One electron on the bare nuclei of C₃H₅P (SMILES C#CCP)

The 9 nuclei of C₃H₅P are fixed by this idealized Z-matrix, in bohr and degrees:
C1
C2 C1 2.25
C3 C2 2.75 C1 180
P4 C3 3.5 C2 109
H5 C1 2 C2 180
H6 C3 2.05 C2 110 P4 −120
H7 C3 2.05 C2 110 P4 120
H8 P4 2.65 C3 97 C2 50
H9 P4 2.65 C3 97 C2 −50
One nonrelativistic electron in ℝ³ has H = −½Δ − Σ Zᵢ/rᵢ in atomic units. We enclose the deepest levels of this ion, C₃H₅P³⁷⁺.

Bounds are rounded outwards (lower ones down, upper ones up). Percentages come from the printed numbers.

Near a nucleus Z, the other 8 attract by Φ + U₁ + U₂ + …, where the multipole Uₗ has the angular mean square (Mₗrˡ)²/(2l+1), so M₁ is the field. Its 1s level should be near e = −Z²/2 − Φ. Distances are shown rounded, but all sums use them unrounded.
P4: Φ = 6/6.97 + 6/5.11 + 6/3.5 + 1/8.79 + 2×1/4.61 + 2×1/2.65 ≈ 5.052, so e ≈ −117.552. The fields, 0.49 from C3, 0.23 from C2, 0.14 from H8, 0.14 from H9 and 4 more, combine to M₁ = 0.917; M₂ = 0.140 and M₃ = 0.058.

Cutting space into disjoint balls and their exterior, with Neumann conditions, lowers every level. For a nucleus alone in a ball of radius d, the slopes of hydrogen's regular s and p solutions at Zd give floors, in units of Z²: P (d = 1) has its first two levels above −0.501×225 and −0.126×225; C (d = 0.7) has no level under −0.522×36; H (d = 0.6) has no level under −2.557. In P4's ball the others attract by at most Σ Z/(distance − 1) ≈ 6/5.97 + 6/4.11 + 6/2.5 + 1/7.79 + 2×1/3.61 + 2×1/1.65, which rounds up to 6.8. The exterior's potential is harmonic, so it is lowest on some ball's surface. For each ball, here are that attraction, the floors under its first two levels, and the floor under the potential on its surface.
ball | others | first | second | surface
C1 | 9.2 | −28.0 | – | −17.8
C2 | 11.6 | −30.4 | – | −20.2
C3 | 11.9 | −30.7 | – | −20.5
P4 | 6.8 | −119.6 | −35.2 | −21.8
H8 (the worst H) | 12.0 | −14.6 | – | −13.7
So at most one level lies under ρ = −35.2, set by P4's second level, and the ground energy is at least −119.6, against −722 for the united atom. The balls tried give no ρ a full hartree above the 1s levels of C, so those aren't enclosed.

With that count, Temple's lower bound lies about σ²/(−35.2 − e) under the energy of a trial function with variance σ². A plain 1s has σ² ≈ M₁²/Z² + 9M₂²/2Z⁴ + 45M₃²/Z⁶. The factor 1 + Σ Uₗ(1/(lZ²) + r/((l+1)Z)), over l ≤ L, cancels those multipoles and gains about 9M₁²/4Z⁴ + 15M₂²/2Z⁶ + 525M₃²/8Z⁸.
P4: σ² ≈ 0.917²/225 + 0.140²/11250 + 0.058²/253125 ≈ 0.0037, and with every remainder bounded it is at most 0.0038, costing 0.0038/82.4 = 4.6×10⁻⁵. Polarizing gains 3.7×10⁻⁵ + 1.3×10⁻⁸ + 8.6×10⁻¹¹, and leaves σ² ≤ 2.0×10⁻⁶, 2.5×10⁻⁸, 1.1×10⁻⁸ for L = 1, 2, 3.

Temple's and Ritz's bounds take 0.1 s of interval arithmetic. The table has the level's enclosure without polarization, its widths before rounding as L grows, and the best enclosure.
level | near | L=0 | widths at L=1, 2, 3 | best | width/Φ
1 | P4 | [−117.552093, −117.552046] | 2×10⁻⁸, 3×10⁻¹⁰, 1×10⁻¹⁰ | [−117.552083889, −117.552083888] | 2×10⁻⁸%

To more digits P4's e is in [−117.5520466, −117.5520465], so level 1 lies between 3.72×10⁻⁵ and 3.74×10⁻⁵ below it. The balls' −119.6 was 1.7% too low.